Klein–Gordon levels of a spinless particle in a Coulomb potential with a Gaussian well, from both sides

In the continuum in two dimensions (ħ = c = 1, unit mass), (E − V)²ψ = (1 − ∇²)ψ with V = −0.45/r − 0.3e^(−0.5r²). The less singular solution is taken at r = 0. Bound the lowest positive E for |m| = 1, |m| = 2 and |m| = 3. Errors are relative to the binding energy 1 − E.

Bounds are rounded outwards (lower ones down, upper ones up). Errors come from the printed numbers.

In each sector, and for any φ(r), completing a square gives 1 − ∇² ≥ M = 1 + φ′ + (2|m| + 1)φ/r − φ². A solution needs (E − V)² ≥ M somewhere, and V ≤ 0, so E ≥ inf L with L = V + √M. From above, a trial energy E < 1 is at or above the level once ⟨(E − V)²⟩ ≥ 1 + ⟨p²⟩ in some state, so any reduced radial function u gives E ≤ ⟨V⟩ + √(1 + ⟨p²⟩ − ⟨V²⟩ + ⟨V⟩²). From a simple start, and with coefficients from convex optimization, each step adds the term that does best and can be rounded and proved in interval arithmetic, with near ties going to the shorter formula. A few of the others, picked by rank, are compared with it, using unrounded and uncertified optima. The tables give L at a few radii, the lower bound's error, and the time to round and prove it. Errors are measured from the middle of a validated node count's interval.

Take |m| = 1.
1. With φ = 0.5/r + 0.42, M = 0.75/r² + 0.84/r + 0.8236 and L ≥ 0.9075, tightest at r ≈ 1.3 and ∞.
2. Adding e^(−2r) removes 86% of the error. That gain would be 92% as large with r/(1 + r²) and 56% with 1/√r. With φ = 0.62/r + 0.313 − 1.78e^(−2r), M = 0.8556/r² + 0.55088/r + 0.902031 − 3.1328e^(−2r)/r + 4.67428e^(−2r) − 3.1684e^(−4r) and L ≥ 0.9329, tightest at r ≈ 1.4 and 4.7.
3. Adding r e^(−r) removes 48% of the error. That gain would be 68% as large with r/(0.04 + r²) and 22% with e^(−5r). With φ = 0.34/r + 0.354 − 0.98e^(−2r) + 0.284r e^(−r), M = 0.5644/r² + 0.82128/r + 0.874684 + 0.94288e^(−r) − 0.485072r e^(−r) − 2.2736e^(−2r)/r + 2.65384e^(−2r) − 0.080656r²e^(−2r) + 0.55664r e^(−3r) − 0.9604e^(−4r) and L ≥ 0.9349, tightest at r ≈ 1.5, 4.1 and 36.
A node count gives 0.937050 < E < 0.937051.
step | L(0.6) | L(1.8) | L(3.9) | L(7) | L(10) | error | time
1 | 1.0747 | 0.9242 | 0.9277 | 0.9150 | 0.9116 | 47% | 40 ms
2 | 0.9345 | 0.9356 | 0.9338 | 0.9348 | 0.9377 | 6.6% | 0.1 s
3 | 0.9453 | 0.9362 | 0.9350 | 0.9364 | 0.9360 | 3.4% | 0.2 s
u = r^(3/2) e^(−0.47r) has ⟨p²⟩ = 0.2209, ⟨V⟩ ≈ −0.15710 and ⟨V²⟩ ≈ 0.04344, so the root is about 1.09642 and E ≤ 0.9394 (3.7%). u = r^1.26 e^(−0.395r) has ⟨p²⟩ ≈ 0.224848, ⟨V⟩ ≈ −0.158305 and ⟨V²⟩ ≈ 0.048779, so the root is about 1.095961 and E ≤ 0.93766 (0.97%). The Schrödinger level, near 0.94857 with its rest mass, is too high by about 18%.

Take |m| = 2.
1. With φ = 0.25/r + 0.175, M = 0.9375/r² + 0.7875/r + 0.969375 and L ≥ 0.98293, tightest at r ≈ 15.
2. Adding r/(4 + r²) removes 90% of the error. That gain would be 92% as large with r/√(100 + r²). With φ = 0.45/r + 0.1812 − 0.391r/(4 + r²), M = 1.5975/r² + 0.74292/r + 0.96716656 − 1.9941/(4 + r²) + 0.1416984r/(4 + r²) + 0.629119r²/(4 + r²)² and L ≥ 0.983441, tightest at r ≈ 12.
3. Adding r/(25 + r²) removes 55% of the error. That gain would be 88% as large with r/√(0.25 + r²). With φ = 0.56/r + 0.1807 − 0.587r/(4 + r²) + 0.092r/(25 + r²), φ′ + 5φ/r = 2.24/r² + 0.9035/r − 2.348(6 + r²)/(4 + r²)² + 0.184(75 + 2r²)/(25 + r²)² and L ≥ 0.983472, tightest at r ≈ 18.
A node count gives 0.98349775 < E < 0.98349776.
step | L(5) | L(9.5) | L(15) | L(23) | L(40) | error | time
1 | 0.98906 | 0.98348 | 0.98294 | 0.98312 | 0.98356 | 3.4% | 60 ms
2 | 0.984252 | 0.983450 | 0.983443 | 0.983446 | 0.983446 | 0.34% | 0.1 s
3 | 0.983625 | 0.983483 | 0.983473 | 0.983474 | 0.983490 | 0.16% | 0.2 s
u = r^(5/2) e^(−0.19r) has ⟨p²⟩ = 0.0361, ⟨V⟩ ≈ −0.0342255 and ⟨V²⟩ ≈ 0.0014750, so the root is about 1.0177408 and E ≤ 0.983516 (0.11%). u = r^2.4 e^(−0.178r) has ⟨p²⟩ ≈ 0.03439382, ⟨V⟩ ≈ −0.03340209 and ⟨V²⟩ ≈ 0.00142108, so the root is about 1.01690139 and E ≤ 0.9834993 (0.0094%).

Take |m| = 3.
1. With φ = 0.15/r + 0.126, M = 0.8775/r² + 0.8442/r + 0.984124 and L ≥ 0.991595, tightest at r ≈ 28.
2. Adding e^(−r) removes 99% of the error. That gain would be 99% as large with r/(1 + r²). With φ = 0.0352/r + 0.128724 + 0.36e^(−r), M = 0.20996096/r² + 0.8920058304/r + 0.983430131824 + 2.494656e^(−r)/r − 0.45268128e^(−r) − 0.1296e^(−2r) and L ≥ 0.99167618, tightest at r ≈ 6.8 and 30.
3. Adding r/(1 + r²) removes 72% of the error. That gain would be 99% as large with r/√(400 + r²). With φ = 0.12/r + 0.128752 + 0.305178e^(−r) − 0.0860577r/(1 + r²), φ′ + 7φ/r = 0.72/r² + 0.901264/r + 0.305178(7/r − 1)e^(−r) − 0.1721154(4 + 3r²)/(1 + r²)² and L ≥ 0.99167681, tightest at r ≈ 7.5, 23 and ∞.
A node count gives 0.9916770540 < E < 0.9916770541.
step | L(10) | L(20) | L(29) | L(42) | L(60) | error | time
1 | 0.992940 | 0.991664 | 0.991596 | 0.991644 | 0.991719 | 0.99% | 50 ms
2 | 0.9916876 | 0.99167717 | 0.99167619 | 0.99167655 | 0.99167727 | 0.011% | 0.2 s
3 | 0.99167942 | 0.99167686 | 0.99167686 | 0.99167690 | 0.99167691 | 0.0029% | 0.3 s
u = r^(7/2) e^(−0.13r) has ⟨p²⟩ = 0.0169, ⟨V⟩ ≈ −0.016714315 and ⟨V²⟩ ≈ 0.000325940, so the root is about 1.008391505 and E ≤ 0.99167719 (0.0016%). u = r^3.47 e^(−0.129r) has ⟨p²⟩ ≈ 0.01693019387, ⟨V⟩ ≈ −0.01672913915 and ⟨V²⟩ ≈ 0.00032699084, so the root is about 1.00840620145 and E ≤ 0.9916770623 (0.000099%).

Without the node counts, the best bounds above put the steps from one of these levels to the next between 0.0458 and 0.0486, and between 0.008177 and 0.008206.